Delsarte–Yudin bounds for 34 pure states on ℂP² with the image-screened repulsion 1/r − 1/√(r² + 0.36)

N = 34 pure states of a system with 3 levels act as classical particles. Unit vectors x and y have the distance r = √(1 − |⟨x,y⟩|²). The energy E sums 1/r − 1/√(r² + 0.36) over all 561 pairs, and E₀ is its minimum.

Bounds are rounded outwards (lower ones down, upper ones up). Gaps come from the printed bounds.

Write 1/r − 1/√(r² + 0.36) as f(t), with t = |⟨x,y⟩|². The zonal polynomials of ℂP² are P₁ = (3t − 1)/2, P₂ = (10t² − 8t + 1)/3, P₃ = (35t³ − 45t² + 15t − 1)/4, P₄ = (126t⁴ − 224t³ + 126t² − 24t + 1)/5, … By the addition theorem, each structure factor S_k = 1 + (1/17) Σ_pairs P_k(t) is a sum of squares. For h = Σ c_k P_k,
E = 578 c₀ − 17 h(1) + Σ_pairs (f − h) + 17 Σ_(k≥1) c_k S_k,
so E₀ ≥ 578 c₀ − 17 h(1) if h ≤ f and c₁, c₂, … ≥ 0.

Where should h touch f? The uniform moments are ⟨t^j⟩ = 1/3, 1/6, 1/10, 1/15, … If S₁ to S_m vanished, a particle's 33 partners would have Σ t^j = 34⟨t^j⟩ − 1 = 31/3, 14/3, 12/5, 19/15, … up to j = m. Rule m, the Gauss or Radau quadrature for these sums, puts w partners at each root t of a polynomial. As f's derivatives are nonnegative, its Hermite interpolant there is an h ≤ f. Each has c_k ≥ 0, and proves E₀ ≥ 17 Σ w f. The last column is the rule's own 1 + Σ w P_(m+1)(t), which no real configuration can make negative. All entries are calculated from the unrounded t and w.
m | polynomial | t (w) | f(t) | lower bound | S_(m+1)
1 | 99t − 31 | 0.313 (33) | 0.2292 | 128.6 | −4.8
2 | t(31t − 14) | 0 (10.12), 14/31 (22.88) | 0.1425, 0.3012 | 141.66 | −2.6
3 | 125t² − 82t + 8 | 0.119 (17.68), 0.537 (15.32) | 0.1678, 0.3671 | 146.060 | 0.23
At m = 4 the rule needs w = −2.8 at t = 0. Rule 3 has S₅ = 3.4, S₆ = 0.14, S₇ = 0.13, S₈ = 1.6, S₉ = 0.98, and nothing negative up to k = 16, so by duality those degrees add nothing.

For an explicit h of degree 3, round the nodes to 0.1, 0.1, 0.55, 0.55 (doubled where h is tangent). Calculated unrounded and shown to 6 decimals, f's divided differences are
order 0: 0.163222, 0.163222, 0.379601, 0.379601
order 1: 0.232087, 0.480843, 0.970476
order 2: 0.55279, 1.088074
order 3: 1.189518
h = 0.163222 + 0.232087(t − 0.1) + 0.55279(t − 0.1)² + 1.189518(t − 0.1)²(t − 0.55)
= 0.138999 + 0.264271t − 0.339348t² + 1.189518t³
= 0.289483 + 0.471002 P₁ + 0.35701 P₂ + 0.135945 P₃.
Here f − h = (t − 0.1)²(t − 0.55)² f⁽⁴⁾(ξ)/24 ≥ 0, h(1) = 1.25344 and E₀ ≥ 146.01.

The best of 1000 numerical descents has, numerically, 12 kinds of site, with t from 0.022 to 0.612. Its verified energy gives 146.060 ≤ E₀ ≤ 146.466. Random positions average 180.62, so the correlation energy (the amount that the upper bound saves) is 34.15. Relative to the correlation energy, the gap is 52% at degree 1, 14% at 2 and 1.2% at 3.

Of the remaining gap of 0.406, Σ (f − h) supplies 80.5% (all shares are uncertified, and from unrounded values). Here the trial's pairs are assigned to the relaxed optimum's nearest shell in t:
r | partners, relaxed | partners, trial | share of gap
0.681 | 15.3 | 14.82 | 41.9%
0.938 | 17.7 | 18.18 | 38.6%
The S_k supply 19.5%. Forbidding P_k at degree 3 adds the last column to the relative gap. A 0 means zero within the solvers' tolerance.
k | c_k | relaxed S_k | trial S_k | share of gap | loss
1 | 0.468 | 0 | 0.00026 | 0.5% | 169%
2 | 0.348 | 0 | 0.0051 | 7.5% | 51%
3 | 0.134 | 0 | 0.020 | 11.5% | 13%

No slack term can exceed the gap, so a ground state has every r ≥ 0.36 (by interval bounds on the last f − h; the trial's least is 0.623) and S₁ ≤ 0.406/(17c₁) ≤ 0.052.